Building the Kantorovich potential of five electrons on 11 sites of a honeycomb lattice

A finite lattice model has five electrons, at most one per site. Along two unit vectors at 60°, the sites are A (1,0), B (2,0), C (4,0), D (0,1), E (2,1), F (3,1), G (0,2), H (1,2), J (3,2), K (1,3), L (2,3):

   A B   C
  D   E F
   G H   J
      K L

The gate-screened pair energy 100(1/r − 1/√(r² + 9)) is rounded to w = 68, 29, 22, 13, 10, 7, 6 at squared distances r² = 1, 3, 4, 7, 9, 12, 13. The mean occupations are ρ = A 0.6, B 0.6, C 0.3, D 0.6, E 0.6, F 0.4, G 0.5, H 0.5, J 0.1, K 0.6, L 0.2. A plan is a mixture of configurations (lists of occupied sites) with these means, and V is the least mean repulsion of any plan. No quantum state with these occupations has less.

The pair energies are
   B  C  D  E  F  G  H  J  K  L
A 68 10 68 29 13 29 22  7 10  6
B    22 29 68 29 22 29 13 13 10
C        6 29 68  7 13 29 10 13
D          22 10 68 29  6 13  7
E             68 29 68 29 29 22
F                13 29 68 22 29
G                   68 10 29 13
H                      22 68 29
J                         29 68
K                            68

Given any potential u on the sites, call a configuration's repulsion minus its sum of u its net energy. If c is the lowest of the 462 net energies, averaging gives V ≥ c + Σ u_i ρ_i. Start from the Hartree potential Σ_{j≠i} w_ij ρ_j, rounded: u = A 141, B 154, C 89, D 136, E 181, F 139, G 151, H 187, J 116, K 116, L 111. The lowest is BDFHL, with c = 230 − 154 − 136 − 139 − 187 − 111 = −497, so V ≥ −497 + 721.9 = 224.9.

If every lowest configuration has at most k electrons in a set S, but ρ(S) > k, raising u on S by δ gains δ(ρ(S) − k), until a fuller configuration ties. Each step scans many sets for an S with a large gain. It lists the configurations that are lowest, then one that ties with them soonest and its present net energy.
1. S = ABDEK has ρ = 3 but gets 2 from BDFHL. AEGJK has 3 there, at 230 − 141 − 181 − 151 − 116 − 116 = −475, so δ = 22. Now u = (163, 176, 89, 158, 203, 139, 151, 187, 116, 138, 111), c = −541, V ≥ 246.9.
2. S = ABDG has ρ = 2.3 but gets 2 from AEGJK, BDFHL. ABFGK has 3 there, at 248 − 163 − 176 − 139 − 151 − 138 = −519, so δ = 22. Now u = (185, 198, 89, 180, 203, 139, 173, 187, 116, 138, 111), c = −585, V ≥ 253.5.
3. S = ABCDEGH has ρ = 3.7 but gets 3 from ABFGK, AEGJK, BDFHL. BCDHL has 4 there, at 187 − 198 − 89 − 180 − 187 − 111 = −578, so δ = 7. Now u = (192, 205, 96, 187, 210, 139, 180, 194, 116, 138, 111), c = −606, V ≥ 258.4.
4. S = ADEFGH has ρ = 3.2 but gets at most 3 from ABFGK, AEGJK, BCDHL, BDFHL. ADEHJ has 4 there, at 302 − 192 − 187 − 210 − 194 − 116 = −597, so δ = 9. Now u = (201, 205, 96, 196, 219, 148, 189, 203, 116, 138, 111), c = −633, V ≥ 260.2.
5. S = BEHK has ρ = 2.3 but gets 2 from ABFGK, ADEHJ, AEGJK, BDFHL. ABEGK has 3 there, at 326 − 201 − 205 − 219 − 189 − 138 = −626, so δ = 7. Now u = (201, 212, 96, 196, 226, 148, 189, 210, 116, 145, 111), c = −647, V ≥ 262.3.
6. S = ABCDEFHK has ρ = 4.2 but gets at most 4 from ABEGK, ABFGK, ADEHJ, AEGJK, BDFHL. ABDFH has 5 there, at 326 − 201 − 212 − 196 − 148 − 210 = −641, so δ = 6. Now u = (207, 218, 102, 202, 232, 154, 189, 216, 116, 151, 111), c = −671, V ≥ 263.5.
7. S = CDK has ρ = 1.5 but gets 1 from ABDFH, ABEGK, ABFGK, ADEHJ, BDFHL. ACEGK has 2 there, at 211 − 207 − 102 − 232 − 189 − 151 = −670, so δ = 1. Now u = (207, 218, 103, 203, 232, 154, 189, 216, 116, 152, 111), c = −672, V ≥ 264.

The lowest configurations can now be mixed into ρ, and such a plan attains the bound:
probability | configuration | repulsion | sum of u
0.3 | ACEGK | 10 + 29 + 29 + 10 + 29 + 7 + 10 + 29 + 29 + 29 = 211 | 883
0.2 | BDFHL | 29 + 29 + 29 + 10 + 10 + 29 + 7 + 29 + 29 + 29 = 230 | 902
0.1 | ABDFH | 68 + 68 + 13 + 22 + 29 + 29 + 29 + 10 + 29 + 29 = 326 | 998
0.1 | ABEGK | 68 + 29 + 29 + 10 + 68 + 22 + 13 + 29 + 29 + 29 = 326 | 998
0.1 | ADEHJ | 68 + 29 + 22 + 7 + 22 + 29 + 6 + 68 + 29 + 22 = 302 | 974
0.1 | BDEGK | 29 + 68 + 22 + 13 + 22 + 68 + 13 + 29 + 29 + 29 = 322 | 994
0.1 | BDFHK | 29 + 29 + 29 + 13 + 10 + 29 + 13 + 29 + 22 + 68 = 271 | 943
Hence V = 0.3·211 + 0.2·230 + 0.1·326 + 0.1·326 + 0.1·302 + 0.1·322 + 0.1·271 = 264, which is 96.49 below the mean field, Σ_{i<j} w_ij ρ_i ρ_j = 360.49. Relative to that 96.49, the gap was 41% initially, 11% after step 2, 3.9% after step 4 and 0.52% after step 6.

A state with this density exceeds V by its mean net energy above c. The next configurations are ACDEK (1 above), BDEHJ (2 above), BDEJK (2 above), ADEJK (4 above), BDFGK (4 above) and ABDHJ (5 above), which ties with three others. So any state with this density, quantum or classical, whose repulsion is at most 264.1 has at least 90% of its probability on the eight lowest ones.